Rotational levels of ¹¹B³¹P⁻ up to J = 80

For the ²Σ⁺ state of ¹¹B³¹P⁻, with electron spin ignored, let ρ = r/(1.711 Å) > 0 be the scaled bond length and z = 1 − 1/ρ. At rotational quantum number J, in cm⁻¹,

H_J = 0.709(−d²/dρ² + J(J + 1)/ρ²) + V, V = 368000z² − 296000z³ − 530000z⁴ − 52000z⁵ + 6800000z⁶.

The constant B = 0.709 belongs to the reduced mass 8.1223 u. V was fitted to CCSD(T)/def2-TZVPPD energies from 1.47 to 2.05 Å (rms error 4 cm⁻¹ about its unrounded minimum) and made to keep a single well outside that range; the rounded numbers define H_J.

Bound the lowest eigenvalue E(J) for J ≤ 80, and the rotational constant B₀ = 0.709⟨1/ρ²⟩ of the J = 0 state. All claims are about this model, not about experiment.

Bounds, including the coefficients of linear ones, the range of B₀'s percentage change and any figure marked "at least", are rounded outwards (lower ones down, upper ones up). Gaps and percentages come from the printed numbers.

By Sturm's theorem V ≥ 284780(z − 0.0003)² − 0.2 for all z < 1. The right side is Kratzer's potential, 284780/ρ² − 569389.1/ρ + 284609. Its 1/ρ² term joins the centrifugal one, leaving a Coulomb problem at any J. With g = 284780/0.709 = 401664.316 and n = ½ + √(g + (J + ½)²),

E(J) ≥ 284780·0.9997²·(1 − g/n²) − 0.2.

At J = 0, n = 634.270121 and E ≥ 448; at J = 80, n = 639.361930 and E ≥ 4956. The curve 284000z², also under V and with its own g = 400564.175, gives a lower bound β on the next level when n is raised by 1.

Trial functions ρ^p exp(−bρ) have rational moments. For J = 0 take p = 718.6 and b = 717, so that (1437.2 − k)⟨zᵏ⁺¹⟩ = (3.2 − 2k)⟨zᵏ⟩ + k⟨zᵏ⁻¹⟩ and ⟨z⟩ = 0.00223, ⟨z²⟩ = 0.000698142, ⟨z³⟩ = 2.71×10⁻⁶, ⟨z⁴⟩ = 1.46×10⁻⁶, ⟨z⁵⟩ = 2.70×10⁻⁹ and ⟨z⁶⟩ = 5.07×10⁻⁹. The kinetic energy is 0.709·717²/1436.2 = 253.787 and ⟨V⟩ = 256.916 − 0.803 − 0.771 − 0.0001 + 0.034. The sum ε, rounded up below, is an upper bound, and with the variance σ² Temple's lower bound is ε − σ²/(β − ε).

J | Kratzer's bound | p | b | ε | σ² | β | Temple's bound
0 | 448 | 718.6 | 717 | 509.17 | 176 | 1341 | 508.95
20 | 745 | 718.2 | 716 | 805.59 | 177 | 1636 | 805.36
40 | 1603 | 716.9 | 713 | 1663.87 | 181 | 2491 | 1663.64
60 | 3012 | 714.7 | 708 | 3076.00 | 188 | 3894 | 3075.76
80 | 4956 | 710.5 | 700 | 5028.75 | 200 | 5830 | 5028.50

At J = 80 the gap between the bounds, relative to the rotational energy 4520, is 1.6% with Kratzer's curve (200 ms) and 0.0055% with Temple's (70 ms, given β). Mixing in the powers ρ^(p−2) to ρ^(p+2) gives [5028.68179, 5028.68188], or 2.0×10⁻⁶% (4 ms, given β, p and b), and with ρ^(p−4) to ρ^(p+4) the gap is 2.2×10⁻⁷% (7 ms). Those nine functions give 509.10526 ≤ E(0) ≤ 509.10527, 805.52206 ≤ E(20) ≤ 805.52207, 1663.80144 ≤ E(40) ≤ 1663.80145, 3075.93223 ≤ E(60) ≤ 3075.93224 and 5028.68186 ≤ E(80) ≤ 5028.68187.

H_J is linear in λ = J(J + 1), so E is a minimum of linear functions and concave in λ. It lies above the chord from λ = 0 to 6480, and below the line given by the J = 0 trial function, whose ⟨1/ρ²⟩ is 1434²/(1437.2·1436.2). For all 81 values of J at once,

509.1 + 0.697465λ ≤ E(J) ≤ 509.17 + 0.706338λ.

At J = 40 (λ = 1640) this reads 1652.9426 ≤ E ≤ 1667.56432. The chord loses 11 there, against 61 for Kratzer's curve.

B₀ is the slope at λ = 0, so it lies between the slopes of the chords on either side. The operator is just as well defined for the unphysical λ = ±¼. Thirteen functions give E ≥ 508.928683327 at λ = −¼, E ≤ 509.105265904 at 0 and E ≥ 509.281848308 at ¼, so 0.70632961 ≤ B₀ ≤ 0.70633031. Zero-point motion thus changes the rotational constant of ¹¹B³¹P⁻ by −0.3767% to −0.3765%. Dunham's first-order estimate, with ω = 2√(0.709·368000) and a₁ = −296000/368000 − 2, is B + 3B²(1 + a₁)/ω = 0.70633647, too high by at least 6.1×10⁻⁶.

Concavity also makes the rigid rotor E(0) + B₀λ an upper bound. Its certified excess, beside the usual centrifugal estimate (0.709²/368000)λ², is:

J | excess | estimate
20 | [0.24162, 0.24195] | 0.240959
40 | [3.6843, 3.6856] | 3.6739
60 | [18.3393, 18.3420] | 18.2981
80 | [57.4392, 57.4439] | 57.3581

At J = 80 the estimate is too low by at least 0.081.

Gaps and ratios use the printed bounds unless stated. Intermediate decimals and uncertified values are each rounded from full precision.